Cutting a sawtooth ring of 7 triangles into fragments: lower bounds in the Hubbard model

The 14 sites have one orbital each, and the 21 bonds are 1–2–…–7, 1–7, 1–8, 1–9, 2–8, 2–10, 3–10, 3–11, 4–11, 4–12, 5–12, 5–13, 6–13, 6–14, 7–9 and 7–14. The Hamiltonian is H = −t Σ hᵢⱼ + U Σ nᵢ↑nᵢ↓, where hᵢⱼ = Σσ (c†ᵢσ cⱼσ + h.c.) hops along a bond. Here t = −1 and U = 2, so energies are in units of |t|.

We bound E₀, the lowest energy of this finite lattice model with 12 electrons, using interacting pieces of at most five sites.

Bounds are rounded outwards (lower ones down, upper ones up), unless marked “about”. Gaps and percentages come from the printed numbers.

From above, the best determinant found, with Sᶻ = 1, gives −13.568 and a matrix-product state of bond dimension 200 gives E₀ ≤ −14.224, with a hopping energy of −17.8. For a lower bound, put xᵢ = nᵢ − 1 and qᵢ = xᵢ²/2. Since Σxᵢ = −2, the on-site terms equal 2Σqᵢ − 2, and any multiple μ(Σxᵢ + 2) can be subtracted. If H is cut into pieces, E₀ is at least the sum of their lowest eigenvalues, each taken over all electron numbers N and spins S (Anderson's bound).

Start with the triangles. Each term is shared equally among those of the seven pieces that contain it. Here μ = −1.8, which leaves a constant of 1.6. Like pieces share a row.

piece | how many | N, S | energy ≥
h₁₂ + h₁₈ + h₂₈ + q₁ + q₂ + 2q₈ + 0.9(x₁ + x₂) + 1.8x₈ | 7 | 2, 1 | −2.546

So E₀ ≥ 1.6 − 7×2.546 = −16.222.

The next table tunes the shares, then adds a free-electron piece that spans the whole graph (its minimum is −Σ|one-electron levels|), and then lets overlapping pieces trade terms Sᵢ·Sⱼ, xᵢxⱼ and longer hops that cancel in the sum. Each entry has its own tuned μ. A piece that lies inside a larger one is dropped.

pieces | how many | sites in each | equal | tuned | free piece | trades | gap/hopping energy | seconds
bonds | 21 | 2 | −33.009 | −32.910 | −17.937 | −17.937 | 21% | 0.3
stars (a site and its neighbours) | 7 | 5 | −15.501 | −15.080 | −15.029 | −14.673 | 2.5% | 0.9
connected triples | 35 | 3 | −24.507 | −15.969 | −15.417 | −15.417 | 6.7% | 0.8
triangles | 7 | 3 | −16.001 | −16.001 | −15.417 | −15.417 | 6.7% | 0.2
connected sets of four | 56 | 4 | −22.822 | −15.400 | −15.338 | −15.135 | 5.1% | 2.3

For the stars, the three steps remove 33%, 4% and 28% of the equal shares' gap. Without the free piece, the tuned bonds do worse than simply dropping U, which gives about −18.71.

Here is a whole certificate on the stars, with the shares from the column “trades” rounded. Here μ = −1.31, which leaves a constant of 0.62. Copies are images under the symmetries of H. A piece's slack is its mean in the symmetry-averaged trial state less its bound.

piece | copies | N, S | energy ≥ | slack
0.44(h₁₂ + h₂₃) + 0.08h₁₃ + 0.42(h₁₈ + h₃,₁₀) + 0.04(h₁,₁₀ + h₃₈) + 0.54(h₂₈ + h₂,₁₀) − 0.01h₈,₁₀ + 0.13(q₁ + q₃) + 1.74q₂ + q₈ + q₁₀ + 0.28(x₁ + x₃) + 0.82x₂ + 0.65(x₈ + x₁₀) − 0.19(x₁x₈ + x₃x₁₀) + 0.19(x₂x₈ + x₂x₁₀) + 0.16(S₁·S₈ + S₃·S₁₀) − 0.16(S₂·S₈ + S₂·S₁₀) | 7 | 4, 0 | −1.959 | 0.053
0.12(h₁₂ + h₁₇ + h₂₃ + h₃₄ + h₄₅ + h₅₆ + h₆₇) − 0.08(h₁₃ + h₁₆ + h₂₄ + h₂₇ + h₃₅ + h₄₆ + h₅₇) + 0.04(h₁₈ + h₁₉ + h₂₈ + h₂,₁₀ + h₃,₁₀ + h₃,₁₁ + h₄,₁₁ + h₄,₁₂ + h₅,₁₂ + h₅,₁₃ + h₆,₁₃ + h₆,₁₄ + h₇₉ + h₇,₁₄) − 0.04(h₁,₁₀ + h₁,₁₄ + h₂₉ + h₂,₁₁ + h₃₈ + h₃,₁₂ + h₄,₁₀ + h₄,₁₃ + h₅,₁₁ + h₅,₁₄ + h₆₉ + h₆,₁₂ + h₇₈ + h₇,₁₃) + 0.01(h₈₉ + h₈,₁₀ + h₉,₁₄ + h₁₀,₁₁ + h₁₁,₁₂ + h₁₂,₁₃ + h₁₃,₁₄) − 0.07(x₁ + x₂ + x₃ + x₄ + x₅ + x₆ + x₇) + 0.01(x₈ + x₉ + x₁₀ + x₁₁ + x₁₂ + x₁₃ + x₁₄) | 1 | free | −1.618 | 0.119

So E₀ ≥ 0.62 − 7×1.959 − 1.618 = −14.711. The slacks of all copies add up to 0.490, which is this certificate's gap up to rounding, and 76% of that lies in the piece on {1, 2, 3, 8, 10} and its images. The best entry in the table of all the cuts gives −14.673 ≤ E₀ ≤ −14.224.